Ground-state phase diagram of the hard-core lattice gas on the triangular lattice

The infinite triangular lattice consists of the integer points (x, y), with metric R² = x² + xy + y². Each site has an occupation n = 0 or 1, and H = Σ V nᵢnⱼ − Σ μ nᵢ, counting each pair once, with couplings labelled by symmetry class. No two particles may form a pair of class 1 or 2.

class | R² | example | pairs per site
1 | 1 | (0,0) to (1,0) | 3
2 | 3 | (0,0) to (1,1) | 3
3 | 4 | (0,0) to (2,0) | 3
5 | 9 | (0,0) to (3,0) | 3
6 | 12 | (0,0) to (2,2) | 3

Bound the ground-state energy per site, E₀, for all real V₃, V₅, V₆ and μ.

With spatial averages θ = ⟨n⟩ and P = ⟨nᵢnⱼ⟩, the energy per site is E = −μθ + 3V₃P₃ + 3V₅P₅ + 3V₆P₆. An inequality that holds in every state of a small cluster can be averaged over all the cluster's symmetry images. That makes it a linear constraint on these moments in any configuration, periodic or not. Below, a, b, c, … are the values on a cluster's sites, in order, and brackets give the classes of their pairs.

On the right triangle a (−2,0), b (1,0), c (0,2) [bc excluded; ab in class 5; ac in 6], the integer N = b+c−a has ⟨N⟩ = θ and ⟨N²⟩ = 3θ − 2P₅ − 2P₆, so N(N−1) ≥ 0 gives L₁ = θ − P₅ − P₆ ≥ 0.
On the triangle a (−2,0), b (0,0), c (0,2) [ab, bc in 3; ac in 6], (a−b+c)(a−b+c−1) ≥ 0 gives L₂ = θ − 2P₃ + P₆ ≥ 0.
On the centred triangle a (2,−2), b (−2,0), c (0,0), d (0,2) [ac, bc, cd in 3; ab, ad, bd in 6], N = a+b−c+d has ⟨N⟩ = 2θ and ⟨N²⟩ = 4θ − 6P₃ + 6P₆, so N(N−1) ≥ 0 gives L₃ = θ − 3P₃ + 3P₆ ≥ 0.
On the centred hexagon a (1,0), b (2,0), c (0,1), d (1,1), e (2,1), f (0,2), g (1,2) [ab, ac, ad, ae, af, bc, bd, be, bg, cd, cf, cg, de, df, dg, ef, eg, fg excluded; ag, bf, ce in 3], N = a+b+c+d+e+f+g has ⟨N⟩ = 7θ and ⟨N²⟩ = 7θ + 6P₃, so (N−1)(N−2) ≥ 0 gives L₄ = 1 − 7θ + 3P₃ ≥ 0.
On the centred hexagon a (2,−1), b (0,0), c (3,0), d (1,1), e (−1,2), f (2,2), g (0,3) [ab, ac, ad, bd, be, cd, cf, de, df, dg, eg, fg excluded; ae, af, bc, bg, cg, ef in 5; ag, bf, ce in 6], N = a+b+c+d+e+f+g has ⟨N⟩ = 7θ and ⟨N²⟩ = 7θ + 12P₅ + 6P₆, so (N−1)(N−2) ≥ 0 gives L₅ = 1 − 7θ + 6P₅ + 3P₆ ≥ 0.
On a (0,−1), b (−2,0), c (−1,0), d (0,0), e (1,0), f (0,1), g (−2,2), k (0,2), add these lines, whose means follow the arrows:
  b + k → 2θ
  dg − (bd + bg + dk + gk) → −3P₃
  −(ak + be) → −2P₅
  bk → P₆
  ag + eg − (bf + ck) → 0, in a further class 4, with R² = 7
Over 30 allowed states the least sum is 0, so L₆ = 2θ − 3P₃ − 2P₅ + P₆ ≥ 0.
On a (1,−1), b (2,−1), c (0,0), d (1,0), e (2,0), f (0,1), g (1,1), k (2,1), l (0,2), m (1,2), add:
  a + m − 2(b + c + d + e + f + g + k + l) → −14θ
  2(bf + bk + ce + cl + el + fk) − (ag + dm) → 10P₃
  −4am → −4P₅
  2(bl + ck) − (ak + al + bm + cm) → 0, in class 4
Over 28 allowed states the least sum is −2, so L₇ = 1 − 7θ + 5P₃ − 2P₅ ≥ 0.
On a (1,−1), b (2,−1), c (0,0), d (1,0), e (2,0), f (3,0), g (0,1), k (1,1), l (2,1), m (−1,2), o (0,2), p (1,2), add:
  a − (d + e + g + k + l + o) → −5θ
  eo + gl − ak → P₃
  −(bm + cf) − 2ap → −4P₅
  fo + lm − (al + ao) → 0, in class 4
Over 58 allowed states the least sum is −1, so L₈ = 1 − 5θ + P₃ − 4P₅ ≥ 0.
On a (2,−1), b (0,0), c (1,0), d (2,0), e (3,0), f (−1,1), g (0,1), k (1,1), l (2,1), m (−1,2), o (0,2), p (1,2), r (2,2), s (0,3), add:
  −(d + p) − 2(b + l + m) − 4(c + f + g + k + o) → −28θ
  4fk + 2(bo + cm + gl) + ag + ce + cp + do + gs + or → 16P₃
  2fl − (ar + es) → 0, in class 5
  −(br + em) − 2as → −4P₆
  af + df + fp + fs − (ap + bp + dm + ds) → 0, in class 4
Over 98 allowed states the least sum is −4, so L₉ = 1 − 7θ + 4P₃ − P₆ ≥ 0.
On the sites of L₉, add:
  a + b + e + m + r + s − 2(c + d + f + g + k + l + o + p) → −10θ
  2(cp + do + fk + gl) → 8P₃
  2fl − (ar + es) − 2(am + be + bs + mr) → −8P₅
  −2(as + br + em) → −6P₆
  2(df + fp) − (ao + cs + eg + gr) → 0, in class 4
Over 98 allowed states the least sum is −2, so L₁₀ = 1 − 5θ + 4P₃ − 4P₅ − 3P₆ ≥ 0.
On a (−1,0), b (0,0), c (1,0), d (2,0), e (3,0), f (−1,1), g (0,1), k (1,1), l (2,1), m (−2,2), o (−1,2), p (0,2), r (1,2), s (2,2), add:
  −(b + d + o + r) − 4(c + f + g + k + l + p) → −28θ
  4(bp + co + cr + dp + fk + gl) + 3(ao + bm + ds + er) − 2(bd + or) → 32P₃
  4fl − 3(ad + be + mr + os) → −8P₅
  −3(ar + bs + dm + eo) → −12P₆
  bl + df + fr + lo − 2(br + do) → 0, in class 4
Over 122 allowed states the least sum is −4, so L₁₁ = 1 − 7θ + 8P₃ − 2P₅ − 3P₆ ≥ 0.
On a (1,−1), b (2,−1), c (0,0), d (1,0), e (2,0), f (3,0), g (−1,1), k (0,1), l (1,1), m (2,1), o (−1,2), p (0,2), r (1,2), s (2,2), t (0,3), add:
  5s + 2(f + t) − 3(a + d + e + g + k + l + m + p + r) → −18θ
  3(ag + al + bk + ce + cp + do + dr + ep + gl + km) + 2(bm + or) + fr + mt → 36P₃
  3(ar + gm) − ft − 2bo − 3(bs + cf + ct + os) → −9P₅
  −5(bt + fo) − 8cs → −18P₆
  3(am + ao + ap + bg + eg + gr) − 2(dt + et + fk + fp) − 5(ds + ks) → 0, in class 4
Over 127 allowed states the least sum is −3, so L₁₂ = 1 − 6θ + 12P₃ − 3P₅ − 6P₆ ≥ 0.

These, with the obvious P₃ ≥ 0, P₅ ≥ 0 and P₆ ≥ 0, enclose a polytope with 14 vertices. As E is linear, its least value at a vertex bounds E₀ from below.

vertex | k with Lₖ = 0 | θ | P₃ | P₅ | P₆ | E
I | 1, 2, 3, 6 | 0 | 0 | 0 | 0 | 0
II | 1, 2, 4, 5, 6, 8, 9, 10 | 1/4 | 1/4 | 0 | 1/4 | (3V₃ + 3V₆ − μ)/4
III | 3, 4, 7, 8 | 1/6 | 1/18 | 1/18 | 0 | (V₃ + V₅ − μ)/6
IV | 4, 5, 7, 9, 11 | 1/7 | 0 | 0 | 0 | −μ/7
V | 11, 12 | 1/8 | 0 | 0 | 1/24 | (V₆ − μ)/8
VI | 1, 6, 7, 8, 10, 11, 12 | 1/9 | 0 | 1/9 | 0 | (3V₅ − μ)/9
VII | 2, 3, 4, 5, 6, 8 | 1/5 | 2/15 | 1/30 | 1/15 | (4V₃ + V₅ + 2V₆ − 2μ)/10
VIII | 2, 3, 5 | 1/6 | 1/9 | 0 | 1/18 | (2V₃ + V₆ − μ)/6
IX | 1, 9, 10, 11, 12 | 1/6 | 1/12 | 0 | 1/6 | (3V₃ + 6V₆ − 2μ)/12
X | 4, 7, 8, 9, 10, 11 | 1/6 | 1/18 | 1/18 | 1/18 | (V₃ + V₅ + V₆ − μ)/6
XI | 1, 12 | 1/12 | 0 | 0 | 1/12 | (3V₆ − μ)/12
XII | 3, 5 | 1/7 | 1/21 | 0 | 0 | (V₃ − μ)/7
XIII | 3, 6, 8 | 3/20 | 1/20 | 3/40 | 0 | (6V₃ + 9V₅ − 6μ)/40
XIV | 3, 4, 5 | 1/6 | 1/18 | 1/36 | 0 | (2V₃ + V₅ − 2μ)/12

Periodic structures realize these:
I: the empty lattice.
II: particles only at (0,0), with periods (2,0), (0,2) (4-site 2×2 cell).
III: particles only where 2x − y ≡ 0 mod 6 (6-site cell).
IV: particles only where 2x − y ≡ 0 mod 7 (7-site √7×√7 cell).
V: particles only where 2x − y ≡ 0 mod 8 (8-site cell).
VI: particles only at (0,0), with periods (3,0), (0,3) (9-site 3×3 cell).
VII: particles only where 4x − y ≡ 0, 2 mod 10 (10-site cell).
VIII: particles only where 5x − y ≡ 0, 2 mod 12 (12-site cell).
IX: particles only at (0,0), (0,2), with periods (2,2), (−2,4) (12-site 2√3×2√3 cell).
X: particles only where 4x − y ≡ 0, 2 mod 12 (12-site cell).
XI: particles only at (0,0), with periods (2,2), (−2,4) (12-site 2√3×2√3 cell).
XII: particles only where 4x − y ≡ 0, 2, 13 mod 21 (21-site √21×√21 cell).
XIII: particles only where 5x − 3y ≡ 0, 1, 10, 16, 25, 31 mod 40 (40-site cell).

No structure was found for XIV, so the bounds do not meet everywhere. At μ = 4, V₃ = 0, V₅ = 1, V₆ = 1, for example, XIV and IV give −7/12 ≤ E₀ ≤ −4/7, a gap of 2.1% of the range of the realized vertices' energies, −4/7 to 0. A structure found away from the vertices narrows this gap. A realized vertex is a ground state wherever no adjacent vertex (in brackets) is lower, for example:
XI: μ ≥ 3V₆ (I), 3V₆ + μ ≤ 0 (V), 12V₅ ≥ 9V₆ + μ (VI), 3V₃ + 3V₆ ≥ μ (IX).
XII: μ ≥ V₃ (I), V₃ ≤ 0 (IV), 8V₃ + 7V₆ ≥ μ (VIII), 2V₃ + 7V₅ ≥ 2μ (XIV).
XIII: 2μ ≥ 2V₃ + 3V₅ (I), 2V₃ ≥ 7V₅ + 2μ (III), 39V₅ + 14μ ≥ 54V₃ (VI), 10V₃ + 8V₆ ≥ 5V₅ + 2μ (VII).

The last table starts from the box in which each moment has its own range, and admits the Lₖ by cluster size. It counts the region's vertices and those that a structure realizes. The searches whose results were kept took 0.5 s, with candidate clusters and inequalities already listed.

inequalities | vertices | realized | relative volume
none | 16 | 1 | 24900
up to 3 sites | 7 | 1 | 2070
up to 4 sites | 9 | 1 | 1920
up to 7 sites | 11 | 6 | 1.66
up to 8 sites | 10 | 6 | 1.31
up to 10 sites | 13 | 8 | 1.22
up to 12 sites | 12 | 9 | 1.17
up to 14 sites | 13 | 11 | 1.01
up to 15 sites | 14 | 13 | 1.00